Partition function of an Ising spin glass on a sawtooth ring of 4 triangles

Spins σ = ±1 on sites a to h have H = −ΣJσσ′ over 12 bonds.
J = 1: ag, cd, ce, de
J = −1: ab, ac, ef, eg, gh
J = 3: fg
J = −3: ah, bc
Bound ln Z at kT = 3.

Bounds are rounded outwards (lower ones down, upper ones up), and the gaps between them come from the printed numbers.

As a trial state, keep only the tree ag, ah, bc, ce, de, eg, fg. Correlations multiply along it, with t₁ = tanh(1/3) = 0.3215 and t₃ = tanh(1) = 0.7616, so the other bonds' J⟨σσ⟩ are: ab via gec, −t₁³t₃; ac via ge, t₁³; cd via e, t₁²; ef via g, t₁t₃; gh via a, t₁t₃. Gibbs–Bogoliubov adds (t₁² + 2t₁t₃ + t₁³ − t₁³t₃)/T to 8 ln 2 + 4 ln cosh(1/3) + 3 ln cosh(1), so ln Z ≥ 7.265. Retuning the tree's correlations gives 7.354, with eg moving most, to −0.56.

If a random tree contains each bond with probability ρ, then H is the mean of tree models with couplings J/ρ, and convexity bounds ln Z from above. With the two trees
ab, ag, bc, de, ef, fg, gh
ac, ah, bc, cd, ce, eg, fg
equally likely, ln Z ≤ 8 ln 2 + (9/2) ln cosh(2/3) + (1/2) ln cosh(2) + 2 ln cosh(1) ≤ 8.009. Weighting all spanning trees by Π|J| makes ρ = |J| times the effective resistance: 76/175 on ac, ag, eg; 12/25 on ce; 173/350 on ab, ef, gh; 31/50 on cd, de; 291/350 on ah, bc, fg. That gives 7.976.

Any n sites can hold Σρ ≤ n − 1, and within that limit the best ρ evens out |J|/ρ. Taking the densest part each time, and then contracting it, gives bc, with Σ|J| = 3 for one tree bond; then fg, with Σ|J| = 3 for one tree bond; then ah, with Σ|J| = 3 for one tree bond; then ab, ac, ag, ce, ef, eg, gh, with Σ|J| = 7 for three tree bonds; then cd, de, with Σ|J| = 2 for one tree bond. So ln Z ≤ 8 ln 2 + 3 ln cosh(1) + 3 ln cosh(7/9) + ln cosh(2/3) ≤ 7.883, whatever the signs.

Splitting Z by the relative signs of some spins merges them into one, which feels the sum of their fields. Each line bounds one branch's ln Z with its own best ρ, after any constant ΣJσσ′/T among the merged spins.
b = c: field −2a + d + e; −1 + 7 ln 2 + 2 ln cosh(1) + 3 ln cosh(7/9) + ln cosh(2/3) ≤ 5.756
b = −c: field −d − e; 1 + 7 ln 2 + 2 ln cosh(1) + 2 ln cosh(2/3) + 2 ln cosh(1/2) ≤ 7.375
b = c = d: field −2a + 2e; −2/3 + 6 ln 2 + 2 ln cosh(1) + 3 ln cosh(8/9) ≤ 5.416
b = c = −d: field −2a; −4/3 + 6 ln 2 + 2 ln cosh(1) + 3 ln cosh(2/3) ≤ 4.316
b = −c = d: field 0; 2/3 + 6 ln 2 + 2 ln cosh(1) + 2 ln cosh(2/3) ≤ 6.109
b = −c = −d: field −2e; 4/3 + 6 ln 2 + 2 ln cosh(1) + 3 ln cosh(2/3) ≤ 6.983
b = c = d = e: field −2a − f − g; 5 ln 2 + 4 ln cosh(1) ≤ 5.2009
b = c = d = −e: field −2a + f + g; −4/3 + 5 ln 2 + 4 ln cosh(1) ≤ 3.8676
b = c = −d = e: field −2a − f − g; −4/3 + 5 ln 2 + 4 ln cosh(1) ≤ 3.8676
b = c = −d = −e: field −2a + f + g; −4/3 + 5 ln 2 + 4 ln cosh(1) ≤ 3.8676
b = −c = d = e: field −f − g; 2/3 + 5 ln 2 + 2 ln cosh(1) + 2 ln cosh(2/3) ≤ 5.4150
b = −c = d = −e: field f + g; 2/3 + 5 ln 2 + 2 ln cosh(1) + 2 ln cosh(2/3) ≤ 5.4150
b = −c = −d = e: field −f − g; 2/3 + 5 ln 2 + 2 ln cosh(1) + 2 ln cosh(2/3) ≤ 5.4150
b = −c = −d = −e: field f + g; 2 + 5 ln 2 + 2 ln cosh(1) + 2 ln cosh(2/3) ≤ 6.7483
The table sums Z over these branches and those of further splits, giving each its own retuned tree for the lower bound. The spins are picked greedily for the upper bound, in an untimed search. Gaps are relative to ln Z − 8 ln 2, which by enumeration is 1.904.
spins merged | ln Z ≥ | ln Z ≤ | gap | time
bc | 7.370 | 7.556 | 9.8% | 0.06 s
bcd | 7.408 | 7.511 | 5.4% | 0.1 s
bcde | 7.411 | 7.524 | 5.9% | 0.2 s
bcdeg | 7.434 | 7.481 | 2.5% | 0.3 s

Of four rings of 3 bonds, abc is frustrated; of one ring of 4 bonds, none is frustrated. Enumeration gives the levels −16 (×2), −12 (×12), −8 (×24), −4 (×60), … and ln Z = 7.449. Bethe's choice ρ = 1 gives 7.338, which the bounds already show to be too low. At other temperatures, without branching, ln Z is bounded as follows.
T | tree ≥ | exact | reweighted ≤
12 | 5.65 | 5.67 | 5.71
6 | 5.99 | 6.05 | 6.19
3/2 | 11.69 | 11.76 | 12.95
3/4 | 22.05 | 22.06 | 24.71